Ising model on the two-sublattice bcc lattice, with J₁, J₂, Y and h

The infinite two-sublattice bcc lattice consists of the integer points (x, y, z) with all three coordinates even (type A) or all odd (type B), with metric R² = x² + y² + z². Each site has a spin σ = ±1, and H = Σ J σᵢσⱼ + Σ Y σᵢσⱼσₖσₗ − Σ h σᵢ, counting each pair once, with couplings labelled by symmetry class. Y acts on every image of the tetrahedron (0,0,0), (2,0,0), (1,−1,1), (1,1,1) (6 per site).

class | R² | example | pairs per site
1 | 3 | (0,0,0) to (1,1,1), A–B | 4
2 | 4 | (0,0,0) to (2,0,0), A–A | 3/2

Bound the ground-state energy per site, E₀, for (J₁, J₂, Y, h) = (−4, 2, −1, 8), (5, 1, −1, 1) and (20, −3, 8, 6).

With spatial averages M = ⟨σ⟩, C = ⟨σᵢσⱼ⟩ and U = ⟨σᵢσⱼσₖσₗ⟩, the energy per site is E = 4J₁C₁ + (3/2)J₂C₂ + 6YU − (1/2)hM_A − (1/2)hM_B. An inequality that holds in every state of a small cluster can be averaged over all the cluster's symmetry images. That makes it a linear constraint on these moments in any configuration, periodic or not. Below, a, b, c, … are the values on a cluster's sites, in order, and brackets give the classes of their pairs. Each step adds a constraint that the last optimum violates, and minimizes E again. The steps were picked from a wider search, with the final certificate known.

For (−4, 2, −1, 8), E = −4M_A − 4M_B − 16C₁ + 3C₂ − 6U. Term by term, E ≥ −33 at the moments (M_A, M_B, C₁, C₂, U) = (1, 1, 1, −1, 1).
On the pair a (0,0,0), b (2,0,0) [types AA; in class 2], L₁ = ⟨(1−a)(1−b)⟩ = 1 − 2M_A + C₂ ≥ 0. It was −2 at the last optimum; now linear programming gives E ≥ −29 at (0, 1, 1, −1, 1).
On (0,0,0), (1,1,1) [types AB; in class 1], L₂ = ⟨(1+a)(1−b)⟩ = 1 + M_A − M_B − C₁ ≥ 0. It was −1; now E ≥ −27 at (1, 1, 1, 1, 1).
The certificate is E + 27 = 3L₁ + 2L₂ + 2(1 − M_B) + 14(1 − C₁) + 6(1 − U), in which no term is negative. From above, a search of periodic cells suggests σ = +1 everywhere. Per cell 0 of 8 and 0 of 3 pairs are antiparallel, which matches the optimum, so E₀ = −27.
Relative to the ordering energy (a uniformly random configuration’s energy minus this one’s), 27, the gap went 22%, 7.4%, 0, and dropping one constraint reopens it to 22% (L₁) or 7.4% (L₂). For general couplings the multipliers are 3J₂/2 on L₁, (6J₂ − h)/2 on L₂, h − 3J₂ on (1 − M_B), (h − 8J₁ − 6J₂)/2 on (1 − C₁) and −6Y on (1 − U). Varying h alone, the proof holds for 6 ≤ h ≤ 12.

For (5, 1, −1, 1), E = −(1/2)M_A − (1/2)M_B + 20C₁ + (3/2)C₂ − 6U. With L₁ and L₂, E ≥ −28 at (0, 1, −1, −1, 1).
On the sites of L₂, L₃ = ⟨(1−a)(1−b)⟩ = 1 − M_A − M_B + C₁ ≥ 0. It was −1; now E ≥ −55/2 at (0, 0, −1, −1, 1).
On the triangle a (0,0,0), b (2,0,0), c (1,1,1) [types AAB; ac, bc in class 1; ab in 2], ⟨(a+b+c)²⟩ = 3 + 4C₁ + 2C₂ ≥ 1, as the sum is odd, so L₄ = 1 + 2C₁ + C₂ ≥ 0. It was −2; now E ≥ −49/2 at (1, −1, −1, 1, 1).
The certificate is E + 49/2 = (1/2)L₃ + (3/2)L₄ + (33/2)(1 + C₁) + 6(1 − U). Take σ = −1 on type A and σ = +1 on type B. Per cell 8 of 8 and 0 of 3 pairs are antiparallel, and the moments are (−1, 1, −1, 1, 1), so E₀ = −49/2.
Relative to the ordering energy, 49/2, the gap went 14%, 12%, 0, and dropping one constraint reopens it to 4.1% (L₃) or 12% (L₄).

For (20, −3, 8, 6), E = −3M_A − 3M_B + 80C₁ − (9/2)C₂ + 48U. With L₁ to L₄, E ≥ −265/2 at (1, −1, −1, 1, −1).
On the tetrahedron a (0,0,0), b (2,0,0), c (1,−1,1), d (1,1,1) [types AABB], add these lines, whose means follow the arrows:
  ac + ad + bc + bd → 4C₁
  2abcd → 2U
Over 2⁴ states the least sum is −2, so L₅ = 1 + 2C₁ + U ≥ 0. It was −2; now E ≥ −111/2 at (1, 0, 0, 1, −1).
The certificate is E + 111/2 = 3L₃ + (77/2)L₅ + (9/2)(1 − C₂) + (19/2)(1 + U). Take σ = −1 only where x + y + z ≡ 1 mod 4 (4-site cell). Per cell 8 of 16 and 0 of 6 pairs are antiparallel, which matches the optimum, so E₀ = −111/2.
Relative to the ordering energy, 111/2, the gap went 139%, 0, and dropping one constraint reopens it to 5.4% (L₃) or 139% (L₅). For general couplings the multipliers are h/2 on L₃, (8J₁ − h)/4 on L₅, 0 on (1 − M_A), −3J₂/2 on (1 − C₂) and (24Y + h − 8J₁)/4 on (1 + U). Varying h alone, the proof holds for 0 ≤ h ≤ 160.

The searches whose results were kept took 1 s.